An entropy bound for a polygonal well

(a) A particle in the plane has H = −∇² + N² (ħ²/2m = 1), where N = max[|y − 3x|, |x − y|]. Enclose its lowest energy E₀.
(b) As in (a), with N = max[|x − y|, |3x − y|, |2x|].
(c) As in (a), with N = max[|−6x|, |x − y|, |3x − y|].

Bounds are rounded outwards (lower ones down, upper ones up). Percentage gaps come from the rounded numbers as printed.

(a) Cut the polygon N ≤ 1 into triangles from the origin, which come in opposite pairs. Half of the polygon's sides are
  y − 3x = 1 from (0, 1) to (−1, −2): area 1/2, |∇N|² = 10
  x − y = 1 from (−1, −2) to (0, −1): area 1/2, |∇N|² = 2
So its area is A = 2(1/2 + 1/2) = 2, and |∇N|² has the mean μ = 2(5 + 1)/2 = 6.

The logarithmic Sobolev inequality and Gibbs's principle give βE₀ ≥ 2 + ln(πβ/Z) for every β > 0, where Z = ∫exp(−βN²) = A/β. The best β makes the right side 2. The logarithmic Sobolev bound is E₀ ≥ 2√(π/A) = 2√(π/2) = √2·√π > 2.50.

A maximum exceeds an average, so N² ≥ (9/10)(y − 3x)² + (1/10)(x − y)² = 41x²/5 − 28xy/5 + y². With that oscillator's matrix M, E₀ ≥ √(tr M + 2√det M) = √(46/5 + 2√(9/25)) = 2√65/5 > 3.22, which is better.

The state exp(−aN²/2) has the energy μa + 1/a. The best width of the trial state gives E₀ ≤ 2√μ = 2√6 < 4.90.

So 3.22 ≤ E₀ ≤ 4.90, a gap of 34% of the upper bound. A grid gives about 3.60 (uncertified).

(b) Half of the polygon's sides are
  x − y = 1 from (−1/2, −3/2) to (0, −1): area 1/4, |∇N|² = 2
  3x − y = 1 from (0, −1) to (1/2, 1/2): area 1/4, |∇N|² = 10
  2x = 1 from (1/2, 1/2) to (1/2, 3/2): area 1/4, |∇N|² = 4
So its area is A = 2(1/4 + 1/4 + 1/4) = 3/2, and |∇N|² has the mean μ = 2(1/2 + 5/2 + 1)/(3/2) = 16/3.

The logarithmic Sobolev bound is E₀ ≥ 2√(π/A) = 2√(2π/3) = 2√6·√π/3 > 2.89.

A maximum exceeds an average, so N² ≥ (7/8)(3x − y)² + (1/8)(2x)² = 67x²/8 − 21xy/4 + 7y²/8. With that oscillator's matrix M, E₀ ≥ √(tr M + 2√det M) = √(37/4 + 2√(7/16)) = √(37/4 + √7/2) > 3.25, which is better.

The best width of the trial state gives E₀ ≤ 2√μ = 2√(16/3) = 8√3/3 < 4.62.

So 3.25 ≤ E₀ ≤ 4.62, a gap of 30% of the upper bound. A grid gives about 3.76 (uncertified).

(c) Half of the polygon's sides are
  −6x = 1 from (−1/6, 1/2) to (−1/6, −7/6): area 5/36, |∇N|² = 36
  x − y = 1 from (−1/6, −7/6) to (0, −1): area 1/12, |∇N|² = 2
  3x − y = 1 from (0, −1) to (1/6, −1/2): area 1/12, |∇N|² = 10
So its area is A = 2(5/36 + 1/12 + 1/12) = 11/18, and |∇N|² has the mean μ = 2(5 + 1/6 + 5/6)/(11/18) = 216/11.

The logarithmic Sobolev bound is E₀ ≥ 2√(π/A) = 2√(18π/11) = 6√22·√π/11 > 4.53.

A maximum exceeds an average, so N² ≥ (9/10)(−6x)² + (1/10)(3x − y)² = 333x²/10 − 3xy/5 + y²/10. With that oscillator's matrix M, E₀ ≥ √(tr M + 2√det M) = √(167/5 + 2√(81/25)) = √37 > 6.08, which is better.

The best width of the trial state gives E₀ ≤ 2√μ = 2√(216/11) = 12√66/11 < 8.87.

So 6.08 ≤ E₀ ≤ 8.87, a gap of 31% of the upper bound. A grid gives about 6.75 (uncertified).